Five particles on a line with contact forces, of masses 3, 3, 3, 1 and 3

In the 1D continuum (ħ = 1), five particles with masses 3, 3, 3, 1 and 3 have
H = p₁²/6 + p₂²/6 + p₃²/6 + p₄²/2 + p₅²/6 − δ(x₁₂) − δ(x₁₃) − 6δ(x₁₄) − 6δ(x₁₅) − δ(x₂₃) − 6δ(x₂₄) − 6δ(x₂₅) − 6δ(x₃₄) − 6δ(x₃₅) − 4δ(x₄₅).
E is the bottom of the spectrum at zero total momentum, with no exchange symmetry imposed. Here xᵢⱼ = xᵢ − xⱼ.

Final and intermediate bounds are rounded outwards (lower ones down, upper ones up). Percentage gaps come from the printed bounds.

1. Pairs. If the momentum k is conjugate to a separation x, the lowest level of ak² − gδ(x) is −g²/(4a). A sum of such terms is at least the sum of their minima, and repulsions can be dropped. If each particle splits its kinetic energy equally among its pairs, they get a = 1/12, 1/12, 1/6, 1/12, 1/12, 1/6, 1/12, 1/6, 1/12, 1/6, and E ≥ −(3/(1/12) + 3·36/(1/6) + 3·36/(1/12) + 16/(1/6))/4 = −519.

2. Local energy. The kinks of ψ = exp(−(3/2)(|x₁₂| + |x₁₃| + 3|x₁₄| + 6|x₁₅| + |x₂₃| + 3|x₂₄| + 6|x₂₅| + 3|x₃₄| + 6|x₃₅| + 2|x₄₅|)) cancel every δ. With the particles in a given order, ψ decays along each gap at a rate that sums the coefficients across it. Let Q = Σ (change of rate at a particle)²/(its mass). With rates in units of 3/2, Hψ/ψ = −(9/8)Q. Up to symmetry the orders are
12345: rates 11, 20, 27, 20; Q = 11²/3 + 9²/3 + 7²/3 + 7² + 20²/3 = 266
12354: rates 11, 20, 27, 11; Q = 11²/3 + 9²/3 + 7²/3 + 16²/3 + 11² = 290
12435: rates 11, 20, 19, 20; Q = 11²/3 + 9²/3 + 1² + 1²/3 + 20²/3 = 202
12453: rates 11, 20, 19, 11; Q = 11²/3 + 9²/3 + 1² + 8²/3 + 11²/3 = 130
12534: rates 11, 20, 16, 11; Q = 11²/3 + 9²/3 + 4²/3 + 5²/3 + 11² = 202
12543: rates 11, 20, 16, 11; Q = 11²/3 + 9²/3 + 4²/3 + 5² + 11²/3 = 138
14235: rates 11, 16, 19, 20; Q = 11²/3 + 5² + 3²/3 + 1²/3 + 20²/3 = 202
14253: rates 11, 16, 19, 11; Q = 11²/3 + 5² + 3²/3 + 8²/3 + 11²/3 = 130
15234: rates 11, 19, 16, 11; Q = 11²/3 + 8²/3 + 3²/3 + 5²/3 + 11² = 194
41235: rates 11, 16, 19, 20; Q = 11² + 5²/3 + 3²/3 + 1²/3 + 20²/3 = 266
By Barta's inequality the worst order, 12354, gives E ≥ −(9/8)·290 = −1305/4 ≥ −326.3.

3. The same ψ as a trial state. An order's weight is its relative multiplicity (1 unless marked) over the product of its rates:
Σ weights = 1/118800 + 1/65340 + 1/83600 + 1/45980 + 1/38720 + 1/38720 + 1/66880 + 1/36784 + 1/36784 + 1/66880 ≤ 0.00019337,
Σ weights·Q = 266/118800 + 290/65340 + 202/83600 + 130/45980 + 202/38720 + 138/38720 + 202/66880 + 130/36784 + 194/36784 + 266/66880 ≥ 0.036507,
so E ≤ −(9/8)·0.036507/0.00019337 ≤ −212.3.

Result: −326.3 ≤ E ≤ −212.3. Relative to the trial state's total binding, 212.3, the gaps are 144% (equal shares) and 53.7% (local energy). Orders equivalent to 12354 hold 7.9% of ψ², and those equivalent to 14253, with the joint largest weight, hold 14.1%.

The same argument bounds each pair of fragments. Their largest Q add up to one of these values, each shown for one split:
2345 and 1: 10²/3 + 8²/3 + 10²/3 + 8² = 152
1235 and 4: 8²/3 + 6²/3 + 4²/3 + 18²/3 = 440/3
1234 and 5: 5²/3 + 3²/3 + 1²/3 + 9² = 278/3
345 and 12: 9²/3 + 4²/3 + 5² + 1²/3 + 1²/3 = 58
235 and 14: 7²/3 + 5²/3 + 12²/3 + 3²/3 + 3² = 254/3
234 and 15: 4²/3 + 2²/3 + 6² + 6²/3 + 6²/3 = 200/3
123 and 45: 2²/3 + 2²/3 + 2² + 2²/3 = 8
So the break-up threshold is at least −(9/8)·152 = −171, and the cluster is bound by at least 41.3.

Second case. Five particles with masses 3, 3, 3, 3 and 1 have
H = p₁²/6 + p₂²/6 + p₃²/6 + p₄²/6 + p₅²/2 − 4δ(x₁₂) − 4δ(x₁₃) − δ(x₁₄) − 4δ(x₂₃) − δ(x₂₄) − δ(x₃₄) − 6δ(x₄₅).

1. Pairs. If each particle splits its kinetic energy equally among its attractive pairs, they get a = 1/9, 1/9, 7/72, 1/9, 7/72, 7/72, 13/24, and E ≥ −(3·16/(1/9) + 3/(7/72) + 36/(13/24))/4 = −12042/91 ≥ −132.33.

2. Local energy. The kinks of ψ = exp(−(3/2)(4|x₁₂| + 4|x₁₃| + |x₁₄| + 4|x₂₃| + |x₂₄| + |x₃₄| + 3|x₄₅|)) cancel every δ. With rates in units of 3/2, Hψ/ψ = −(9/8)Q. Up to symmetry the orders are
12345: rates 9, 10, 3, 3; Q = 9²/3 + 1²/3 + 7²/3 + 3² = 158/3
12354: rates 9, 10, 3, 6; Q = 9²/3 + 1²/3 + 7²/3 + 3² + 6²/3 = 194/3
12435: rates 9, 10, 12, 3; Q = 9²/3 + 1²/3 + 2²/3 + 9²/3 + 3² = 194/3
12453: rates 9, 10, 12, 9; Q = 9²/3 + 1²/3 + 2²/3 + 3² + 9²/3 = 194/3
12534: rates 9, 10, 13, 6; Q = 9²/3 + 1²/3 + 3² + 7²/3 + 6²/3 = 194/3
12543: rates 9, 10, 13, 9; Q = 9²/3 + 1²/3 + 3² + 4²/3 + 9²/3 = 206/3
14235: rates 9, 13, 12, 3; Q = 9²/3 + 4²/3 + 1²/3 + 9²/3 + 3² = 206/3
14253: rates 9, 13, 12, 9; Q = 9²/3 + 4²/3 + 1²/3 + 3² + 9²/3 = 206/3
15234: rates 9, 12, 13, 6; Q = 9²/3 + 3² + 1²/3 + 7²/3 + 6²/3 = 194/3
41235: rates 6, 13, 12, 3; Q = 6²/3 + 7²/3 + 1²/3 + 9²/3 + 3² = 194/3
By Barta's inequality a worst order, 12543, gives E ≥ −(9/8)·(206/3) = −77.25.

3. The same ψ as a trial state.
Σ weights = 1/810 + 1/1620 + 1/3240 + 1/9720 + 1/7020 + 1/10530 + 1/4212 + 1/12636 + 1/8424 + 1/2808 = 4/1215 ≤ 0.0032922,
Σ weights·Q = (158/3)/810 + (194/3)/1620 + (194/3)/3240 + (194/3)/9720 + (194/3)/7020 + (206/3)/10530 + (206/3)/4212 + (206/3)/12636 + (194/3)/8424 + (194/3)/2808 = 728/3645 ≥ 0.19972,
so E ≤ −(9/8)·0.19972/0.0032922 ≤ −68.24.

Result: −77.25 ≤ E ≤ −68.24. Relative to the trial state's total binding, 68.24, the gaps are 93.9% (equal shares) and 13.2% (local energy). Orders equivalent to 12543 hold 2.9% of ψ², and those equivalent to 12345, with the largest weight, hold 37.5%.

The same argument bounds each pair of fragments. Their largest Q add up to one of these values, each shown for one split:
2345 and 1: 5²/3 + 3²/3 + 3² + 5²/3 = 86/3
1235 and 4: 8²/3 + 8²/3 = 128/3
1234 and 5: 9²/3 + 1²/3 + 1²/3 + 9²/3 = 164/3
345 and 12: 1²/3 + 3² + 4²/3 + 4²/3 + 4²/3 = 76/3
235 and 14: 4²/3 + 4²/3 + 1²/3 + 1²/3 = 34/3
234 and 15: 5²/3 + 5²/3 = 50/3
So the break-up threshold is at least −(9/8)·(164/3) = −61.5, and the cluster is bound by at least 6.74.

Third case. Five particles with masses 3, 3, 3, 1 and 3 have
H = p₁²/6 + p₂²/6 + p₃²/6 + p₄²/2 + p₅²/6 − δ(x₁₂) − δ(x₁₃) − 3δ(x₁₄) − 2δ(x₁₅) − δ(x₂₃) − 3δ(x₂₄) − 2δ(x₂₅) − 3δ(x₃₄) − 2δ(x₃₅) − δ(x₄₅).

1. Pairs. If each particle splits its kinetic energy equally among its pairs, they get a = 1/12, 1/12, 1/6, 1/12, 1/12, 1/6, 1/12, 1/6, 1/12, 1/6, and E ≥ −(3/(1/12) + 3·9/(1/6) + 3·4/(1/12) + 1/(1/6))/4 = −87.

2. Local energy. The kinks of ψ = exp(−(3/4)(2|x₁₂| + 2|x₁₃| + 3|x₁₄| + 4|x₁₅| + 2|x₂₃| + 3|x₂₄| + 4|x₂₅| + 3|x₃₄| + 4|x₃₅| + |x₄₅|)) cancel every δ. With rates in units of 3/4, Hψ/ψ = −(9/32)Q. Up to symmetry the orders are
12345: rates 11, 18, 21, 13; Q = 11²/3 + 7²/3 + 3²/3 + 8² + 13²/3 = 180
12354: rates 11, 18, 21, 10; Q = 11²/3 + 7²/3 + 3²/3 + 11²/3 + 10² = 200
12435: rates 11, 18, 16, 13; Q = 11²/3 + 7²/3 + 2² + 3²/3 + 13²/3 = 120
12453: rates 11, 18, 16, 11; Q = 11²/3 + 7²/3 + 2² + 5²/3 + 11²/3 = 328/3
12534: rates 11, 18, 15, 10; Q = 11²/3 + 7²/3 + 3²/3 + 5²/3 + 10² = 168
12543: rates 11, 18, 15, 11; Q = 11²/3 + 7²/3 + 3²/3 + 4² + 11²/3 = 116
14235: rates 11, 15, 16, 13; Q = 11²/3 + 4² + 1²/3 + 3²/3 + 13²/3 = 116
14253: rates 11, 15, 16, 11; Q = 11²/3 + 4² + 1²/3 + 5²/3 + 11²/3 = 316/3
15234: rates 11, 16, 15, 10; Q = 11²/3 + 5²/3 + 1²/3 + 5²/3 + 10² = 472/3
41235: rates 10, 15, 16, 13; Q = 10² + 5²/3 + 1²/3 + 3²/3 + 13²/3 = 168
By Barta's inequality the worst order, 12354, gives E ≥ −(9/32)·200 = −56.25.

3. The same ψ as a trial state.
Σ weights = 1/54054 + 1/41580 + 1/41184 + 1/34848 + 1/29700 + 1/32670 + 1/34320 + 1/29040 + 1/26400 + 1/31200 ≤ 0.00029331,
Σ weights·Q = 180/54054 + 200/41580 + 120/41184 + (328/3)/34848 + 168/29700 + 116/32670 + 116/34320 + (316/3)/29040 + (472/3)/26400 + 168/31200 ≥ 0.041749,
so E ≤ −(9/32)·0.041749/0.00029331 ≤ −40.03.

Result: −56.25 ≤ E ≤ −40.03. Relative to the trial state's total binding, 40.03, the gaps are 117% (equal shares) and 40.5% (local energy). Orders equivalent to 12354 hold 8.2% of ψ², and those equivalent to 15234, with the largest weight, hold 12.9%.

The same argument bounds each pair of fragments. Their largest Q add up to one of these values, each shown for one split:
2345 and 1: 9²/3 + 5²/3 + 7²/3 + 7² = 302/3
1235 and 4: 8²/3 + 4²/3 + 12²/3 = 224/3
345 and 12: 7²/3 + 3²/3 + 4² + 2²/3 + 2²/3 = 38
235 and 14: 6²/3 + 2²/3 + 8²/3 + 3²/3 + 3² = 140/3
234 and 15: 5²/3 + 1²/3 + 6² + 4²/3 + 4²/3 = 166/3
123 and 45: 4²/3 + 4²/3 + 1² + 1²/3 = 12
So the break-up threshold is at least −(9/32)·(302/3) ≥ −28.32, and the cluster is bound by at least 11.71.